Density-matrix conditions for a sawtooth ring of 6 triangles in the attractive Hubbard model

The 12 sites have one orbital each, and the 18 bonds are 1–2–3–4–5–6, 1–6, 1–7, 1–8, 2–7, 2–9, 3–9, 3–10, 4–10, 4–11, 5–11, 5–12, 6–8 and 6–12. The Hamiltonian is H = −t Σ hᵢⱼ + U Σ nᵢ↑nᵢ↓, where hᵢⱼ = Σσ (c†ᵢσ cⱼσ + h.c.) hops along a bond. Here t = 1 and U = −2, so energies are in units of t.

We bound E₀, the lowest energy of this finite lattice model with 14 electrons and any spin, by minimizing ⟨H⟩ under conditions that every two-electron density matrix obeys. The dual solutions are verified in interval arithmetic.

Bounds are rounded outwards (lower ones down, upper ones up, after a tiny safety margin that can shift even round values). Gaps, gains and their percentages come from the printed numbers.

The one-electron levels are −3.236, −2.303 (twice), −0.618 (twice), 0, 1.236, 1.303 (twice), 1.618 (twice) and 2, so 14 free electrons close a shell below a gap of 0.067. The best determinant found gives E₀ ≤ −24.530 and a Lanczos vector of spin 0 over 627,264 determinants gives E₀ ≤ −25.203, a correlation energy of 0.673.

Averaged over spin rotations and the 12 permutations of the sites that preserve H, the one- and two-electron density matrices have 517 distinct entries, which fix ⟨H⟩ and are tied by ⟨Σnᵢ⟩ = 14 and ⟨c†c(Σnᵢ − 14)⟩ = 0. Condition D asks for ⟨A†A⟩ ≥ 0 for every combination A of products cc, which gives blocks of 78 singlet and 66 triplet pairs. Alone, it lets all 91 electron pairs take the ground state of two electrons with the one-body terms divided by 13. That energy is at least −2.0431 for a singlet and −0.4261 for a triplet, so E₀ ≥ 91×(−2.0431) = −185.9221. This puts 2.78 electrons in one orbital.

Q does the same for c†c†, and G for c†c less a constant, with 144 charge and 144 spin operators. T1 and T2 ask for ⟨A†A + AA†⟩ ≥ 0 with A made of ccc or of c†cc, in which three-electron terms cancel. Here their terms lie on at most two sites or on one of the 30 connected triples. Symmetry splits the blocks further.

conditions | largest block | seconds | E₀ ≥ | gap/correlation energy
DQ | 25 | 0.5 | −96.668 | 10619%
DG | 38 | 1.5 | −25.774 | 85%
DQG | 38 | 2.2 | −25.414 | 31%
DQG + T1 | 49 | 2.7 | −25.413 | 31%
DQG + T2 terms within a bond | 38 | 1.9 | −25.414 | 31%
DQG + T2 terms on any two sites | 106 | 2.9 | −25.391 | 28%
DQG + T1 + T2 | 151 | 6.5 | −25.309 | 16%

The optima found violate the missing conditions by these lowest eigenvalues, for A with a unit vector of coefficients over distinct products of spin orbitals.

optimum | Q (singlet, triplet) | G (charge, spin) | T1 (spin ½, 3/2) | T2 (spin ½, 3/2)
D | −1.6, −1.5 | −15, −17 | −2.5, −2.0 | −16, −15
DQ | imposed | −4.0, −4.0 | −0.47, −0.36 | −4.0, −4.0
DG | −0.069, −0.036 | imposed | −0.021, ≥ 0 | −0.056, −0.034
DQG | imposed | imposed | −0.0061, ≥ 0 | −0.016, −0.010
DQG + T1 | imposed | imposed | imposed | −0.015, −0.0093

A most violated T2 operator at the DQG optimum has 3%, 73% and 24% of its weight on one, two and three sites. Of the 0.105 that T1 and T2 gain together, T1 alone brings 1% and T2 within bonds 0%. Taking one block out of DQG lowers its unrounded bound by 70.319 for G's spin block, 0.039 for Q's singlets, 0.024 for G's charge block, 0.019 for Q's triplets and 0.009 for D's singlets, and by under 0.001 for D's triplets. Some of the uncertified optimal moments compare with the symmetry-averaged trial state's as follows.

moment | DQ | DQG | all five | trial state
⟨n₁⟩ | 1.204 | 0.914 | 0.910 | 0.904
⟨n₇⟩ | 1.129 | 1.420 | 1.423 | 1.429
⟨n₁↑n₁↓⟩ | 3.704 | 0.293 | 0.282 | 0.273
⟨n₇↑n₇↓⟩ | 4.006 | 0.594 | 0.590 | 0.588
⟨h₁₂⟩ | 0.220 | 0.828 | 0.829 | 0.814
⟨h₁₇⟩ | 0.236 | 0.816 | 0.823 | 0.833
⟨S₁·S₂⟩ | −0.029 | −0.050 | −0.053 | −0.054
⟨S₁·S₇⟩ | −0.031 | −0.061 | −0.063 | −0.068
natural occupation 6 | 1.080 | 1.918 | 1.915 | 1.931
natural occupation 7 | 1.000 | 1.000 | 0.940 | 0.877
natural occupation 8 | 1.000 | 0.510 | 0.522 | 0.528
natural occupation 9 | 1.000 | 0.510 | 0.522 | 0.528

As the electron number N varies, the first three rungs give these lower bounds.

N | best determinant | trial spin | E₀ ≤ | DQ | DG | DQG | last gap/correlation energy
10 | −22.326 | 0 | −23.039 | −92.226 | −23.299 | −23.262 | 31%
11 | −23.174 | 1/2 | −23.804 | −111.346 | −24.352 | −24.248 | 70%
12 | −24.398 | 0 | −25.031 | −132.001 | −25.307 | −25.240 | 33%
13 | −24.273 | 1/2 | −24.798 | −113.928 | −25.658 | −25.345 | 104%
14 | −24.530 | 0 | −25.203 | −96.668 | −25.774 | −25.414 | 31%
15 | −24.371 | 1/2 | −24.913 | −80.901 | −25.817 | −25.457 | 100%
16 | −24.666 | 0 | −25.315 | −66.979 | −25.816 | −25.476 | 25%